Two-sided bounds on the π ionization energies of 1,5-naphthyridine

1,5-Naphthyridine, C₈H₆N₂, has the SMILES c1cnc2cccnc2c1, whose order numbers its heavy atoms. It is held planar, with these (y, z) in Å and their images under (y, z) → (−y, −z): C1 (−0.71, −2.37), C2 (0.70, −2.32), N3 (1.41, −1.21), C4 (0.71, −0.03), C5 (1.42, 1.20). Hydrogens lie on the outer bisectors, with C–H = 1.09 Å. Ĥ is the Coulomb Hamiltonian of 8 of its 10 valence π electrons (60 electrons in all are frozen) in 8 orbitals: π₂² π₃² π₄² π₅² of Hartree–Fock (RHF) in 6-31G, and the lowest 4 of the 5 virtual π combinations closest to the STO-3G space. Its rounded integrals define a finite-basis problem, not the continuum one. Energies are in eV, with totals counted from E(RHF) = −415.163 Eh. The Fock levels are π₂ −13.58, π₃ −11.69 (20% each on C10 and C5), π₄ −9.36 (19% each on C4 and C9), π₅ −9.24 (18% each on C10 and C5), π₆ 3.58 (18% each on C10 and C5), π₇ 5.09 (21% each on C4 and C9), π₈ 6.68 (16% each on N3 and N8) and π₉ 9.51 (19% each on C1 and C6). Percentages are uncertified weights of orbitals on atoms and, below, of vectors in excitations i → a of the RHF determinant (only the largest are listed).

ψ is the lowest of 900 ¹Ag states (in C₂h). Bound the vertical ionization energies I₁ ≤ I₂ ≤ …, counted within each symmetry, to ²Au and ²Bg states of C₈H₆N₂⁺ in the same orbitals, with trial spaces of up to n + 1 holes and n particles (1h, 2h1p, …) and sharp floors under higher levels. Bounds are rounded outwards. Widths are taken from the printed bounds; other table entries, intermediate steps and diagnostics use unrounded values.

As exceptions, the intervals for I + ε and comparisons between bounds come from the printed numbers. In the tables, the Ritz value θ₁ is an upper bound, and so is rounded up.

A converged Temple bound fixes ψ's energy at −2.2451. Counted from there, Ritz values θ_j are upper bounds on I_j. Let W be the Gram matrix of their residuals, with W₁₁ = σ₁². Let β_m be level m + 1, rounded down after an untimed diagonalization and proved by a Cholesky factorization, so that I_(m+1) ≥ β_m. If θ_m < β_m, the eigenvalues of the m×m matrix θ_j δ_jk − W_jk/√((β_m − θ_j)(β_m − θ_k)) are lower bounds on I₁ to I_m (Lehmann; Temple for m = 1).

²Au has 1176 states, beginning with 79% π₅ hole, 79% π₄ hole, 40% π₅² → π₈ and 33% π₃ π₄ → π₆, and β₁ = 9.53, β₂ = 16.74 and β₃ = 17.05. The bare π₅ hole has θ = 9.239 + 2.245, and 24% of its variance is from 2h1p terms; its largest part is 6.6% π₄² π₅ → π₇². At 5h4p, θ₁ = 9.356, θ₂ = 9.532, W₁₁ = 0.1101, W₂₂ = 0.1003 and |W₁₂| = 0.001517. Temple gives I₁ ≥ 9.356 − 0.1101/(9.53 − 9.356) ≈ 8.72. For m = 2 the diagonal is 9.356 − 0.1101/7.384 = 9.34 and 9.532 − 0.1003/7.208 = 9.52, and the coupling 0.001517/√(7.384×7.208) = 0.000208, so I₁ ≥ 9.34 and I₂ ≥ 9.51.
space | size | ms | θ₁ | σ₁ | I₁ ≥ (m = 1) | I₁ ≥ (m = 2) | I₁ ≥ (m = 3) | I₂ without β₁
1h | 2 | 3 | 11.49 | 6.47 | – | 3.41 | – | [3.81, 11.61]
2h1p | 34 | 2 | 10.76 | 5.49 | – | 5.35 | – | [5.75, 11.08]
3h2p | 206 | 4 | 9.49 | 2.16 | −95.16 | 8.84 | – | [9.03, 9.66]
4h3p | 588 | 19 | 9.41 | 1.45 | −7.61 | 9.11 | 7.90 | [9.25, 9.60]
5h4p | 970 | 87 | 9.357 | 0.332 | 8.723 | 9.341 | 9.341 | [9.519, 9.533]
6h5p | 1142 | 150 | 9.3546 | 0.170 | 9.1900 | 9.3506 | 9.3507 | [9.5264, 9.5312]
At 3h2p, m = 2 is 160 times as tight as Temple.

²Bg has 1176 states, beginning with 82% π₃ hole, 71% π₂ hole, 57% π₅² → π₆ and 54% π₄ π₅ → π₆, and β₁ = 12.72, β₂ = 14.76 and β₃ = 15.23. The bare π₃ hole has θ = 11.694 + 2.245, and 18% of its variance is from 2h1p terms; its largest part is 11% π₃ π₄ π₅ → π₆ π₇. At 3h2p, Temple gives I₁ ≥ 11.630 − 2.399²/(12.72 − 11.630) ≈ 6.34.
space | size | ms | θ₁ | σ₁ | I₁ ≥ (m = 1) | I₁ ≥ (m = 2) | I₁ ≥ (m = 3) | I₂ without β₁
1h | 2 | 3 | 13.94 | 6.58 | – | – | – | ≤ 15.83
2h1p | 34 | 2 | 13.08 | 5.69 | – | −59.35 | – | [−6.15, 14.33]
3h2p | 206 | 4 | 11.64 | 2.40 | 6.34 | 8.81 | – | [9.82, 12.98]
4h3p | 588 | 20 | 11.53 | 1.65 | 9.24 | 10.68 | 9.85 | [11.46, 12.80]
5h4p | 970 | 89 | 11.454 | 0.385 | 11.336 | 11.408 | 11.412 | [12.62, 12.73]
6h5p | 1142 | 150 | 11.452 | 0.220 | 11.413 | 11.436 | 11.438 | [12.707, 12.726]
At 5h4p, m = 3 is 2.8 times as tight as Temple.

The best bounds, including those from β, compare with Koopmans' theorem (ε is the Fock level, as rounded) as follows, for the distinct tabulated levels enclosed to within 2 eV:
state | largest part | I | width/I | Koopmans' −ε | I + ε
1 ²Au | 79% π₅ hole | [9.3507, 9.3546] | 0.042% | 9.24 | [0.1107, 0.1146]
2 ²Au | 79% π₄ hole | [9.53, 9.5312] | 0.013% | 9.36 | [0.1700, 0.1712]
1 ²Bg | 82% π₃ hole | [11.438, 11.452] | 0.12% | 11.69 | [−0.252, −0.238]
2 ²Bg | 71% π₂ hole | [12.72, 12.726] | 0.047% | 13.58 | [−0.860, −0.854]